Cutting a C₂₁H₁₅ cation with four hexagons into fragments: lower bounds in the Hubbard model

The neutral parent is C₂₁H₁₅, with the SMILES [CH2]c1cccc2ccc3ccc4cc(C=C)ccc4c3c12. Its 21 carbons, numbered in that order, have one π orbital each, and the 24 bonds are 1–2–…–16, 17–18–19–20–21, 2–21, 6–21, 9–20, 12–19 and 14–17. The Hamiltonian is H = −t Σ hᵢⱼ + U Σ nᵢ↑nᵢ↓, where hᵢⱼ = Σσ (c†ᵢσ cⱼσ + h.c.) hops along a bond. Here t = 1 and U = 8, so energies are in units of t.

We bound E₀, the lowest energy of this finite lattice model with 20 π electrons, using interacting pieces of at most six atoms.

Bounds are rounded outwards (lower ones down, upper ones up). Gaps and percentages come from the printed numbers.

From above, the best determinant found, which breaks spin symmetry with |n↑ − n↓| up to 0.97, gives −6.918 and a matrix-product state of bond dimension 300 gives E₀ ≤ −9.436, with a hopping energy of −15.7. For a lower bound, put xᵢ = nᵢ − 1 and qᵢ = xᵢ²/2. Since Σxᵢ = −1, the on-site terms equal 8Σqᵢ − 4, and any multiple μ(Σxᵢ + 1) can be subtracted. If H is cut into pieces, E₀ is at least the sum of their lowest eigenvalues, each taken over all electron numbers N and spins S (Anderson's bound).

Start with the bonds. Each term is shared equally among those of the 24 pieces that contain it. Here μ = −3.6, which leaves a constant of −0.4. Like pieces share a row.

piece | how many | N, S | energy ≥
−h₁₂ + 8q₁ + (8/3)q₂ + 3.6x₁ + 1.2x₂ | 1 | 2, 0 | −0.7745
−h₂₃ + (8/3)q₂ + 4q₃ + 1.2x₂ + 1.8x₃ | 11 | 2, 0 | −0.9521
−h₂,₂₁ + (8/3)(q₂ + q₂₁) + 1.2(x₂ + x₂₁) | 6 | 2, 0 | −1.0704
−h₃₄ + 4(q₃ + q₄) + 1.8(x₃ + x₄) | 5 | 2, 0 | −0.8285
−h₁₅,₁₆ + 4q₁₅ + 8q₁₆ + 1.8x₁₅ + 3.6x₁₆ | 1 | 1, 1/2 | −0.7050

So E₀ ≥ −0.4 − 0.7745 − 11×0.9521 − 6×1.0704 − 5×0.8285 − 0.7050 = −22.9175. The pieces' ground states disagree: ⟨q₁₅⟩ is 0.094 in {14, 15} but 0.275 in {15, 16} (the trial state has 0.039). Moving a little of a term to the piece where it contributes the higher energy raises the sum.

The next table tunes the shares, then adds a free-electron piece that spans the whole graph (its minimum is −Σ|one-electron levels|), and then lets overlapping pieces trade terms Sᵢ·Sⱼ, xᵢxⱼ and longer hops that cancel in the sum. Each entry has its own tuned μ. A piece that lies inside a larger one is dropped. A linking piece is a bond that those rings miss, with its neighbours if that makes at most six.

pieces | how many | atoms in each | equal | tuned | free piece | trades | gap/hopping energy | seconds
bonds | 24 | 2 | −22.92 | −22.77 | −20.25 | −20.25 | 69% | 4.8
stars (an atom and its neighbours) | 19 | 3–4 | −13.84 | −12.31 | −12.31 | −12.25 | 18% | 6.5
connected triples | 35 | 3 | −15.60 | −14.31 | −14.31 | −14.28 | 31% | 14
hexagons with linking pieces | 6 | 4–6 | −12.43 | −11.91 | −11.91 | −11.81 | 15% | 22
connected sets of four | 59 | 4 | −15.00 | −11.97 | −11.97 | −11.78 | 15% | 260
bonds with all their neighbours | 22 | 4–6 | −13.36 | −11.39 | −11.39 | −11.19 | 11% | 120

For the bonds with all their neighbours, the three steps remove 50%, 0% and 5% of the equal shares' gap. The connected sets of four end above the hexagons with linking pieces, although the latter have up to six atoms.

Here is a whole certificate on the hexagons with linking pieces, with the shares from the column “tuned” rounded. Here μ = −2.6, which leaves a constant of −1.4. A piece's slack is its mean in the trial state less its bound.

piece | copies | N, S | energy ≥ | slack
−h₁₂ − 0.5h₂₃ − 0.7h₂,₂₁ + 8q₁ + 5.9q₂ + 1.4q₃ + 1.7q₂₁ + 2.6x₁ + 1.9x₂ + 0.5x₃ + 0.6x₂₁ | 1 | 3, 1/2 | −0.955 | 0.210
−0.5h₂₃ − 0.3(h₂,₂₁ + h₆,₂₁) − (h₃₄ + h₄₅ + h₅₆) + 2.1q₂ + 6.6q₃ + 8(q₄ + q₅) + 3.8q₆ + 1.5q₂₁ + 0.7x₂ + 2.1x₃ + 2.6(x₄ + x₅) + 1.2x₆ + 0.4x₂₁ | 1 | 6, 0 | −1.671 | 0.293
−(h₆₇ + h₇₈ + h₈₉ + h₂₀,₂₁) − 0.7h₆,₂₁ − 0.5h₉,₂₀ + 4.2q₆ + 8(q₇ + q₈) + 3.9q₉ + 3.8q₂₀ + 4.8q₂₁ + 1.4x₆ + 2.6(x₇ + x₈) + 1.3(x₉ + x₂₀) + 1.6x₂₁ | 1 | 5, 1/2 | −2.446 | 0.667
−(h₉,₁₀ + h₁₀,₁₁ + h₁₁,₁₂ + h₁₉,₂₀) − 0.5(h₉,₂₀ + h₁₂,₁₉) + 4.1q₉ + 8(q₁₀ + q₁₁) + 3.8q₁₂ + 4.3q₁₉ + 4.2q₂₀ + 1.3(x₉ + x₂₀) + 2.6(x₁₀ + x₁₁) + 1.5x₁₂ + 1.6x₁₉ | 1 | 5, 1/2 | −2.396 | 0.768
−(h₁₂,₁₃ + h₁₇,₁₈ + h₁₈,₁₉) − 0.5h₁₂,₁₉ − 0.7h₁₃,₁₄ − 0.6h₁₄,₁₇ + 4.2q₁₂ + 7.2q₁₃ + 3.5q₁₄ + 6.4q₁₇ + 8q₁₈ + 3.7q₁₉ + 1.1(x₁₂ + x₁₄) + 2.4x₁₃ + 2.1x₁₇ + 2.6x₁₈ + x₁₉ | 1 | 6, 0 | −2.046 | 0.438
−0.3h₁₃,₁₄ − (h₁₄,₁₅ + h₁₅,₁₆) − 0.4h₁₄,₁₇ + 0.8q₁₃ + 4.5q₁₄ + 8(q₁₅ + q₁₆) + 1.6q₁₇ + 0.2x₁₃ + 1.5x₁₄ + 2.6(x₁₅ + x₁₆) + 0.5x₁₇ | 1 | 4, 0 | −1.073 | 0.174

So E₀ ≥ −1.4 − 0.955 − 1.671 − 2.446 − 2.396 − 2.046 − 1.073 = −11.987. The slacks add up to 2.550, which is this certificate's gap up to rounding, and 30% of that lies in the piece on {9, 10, 11, 12, 19, 20}. The best entry in the table of all the cuts gives −11.19 ≤ E₀ ≤ −9.436.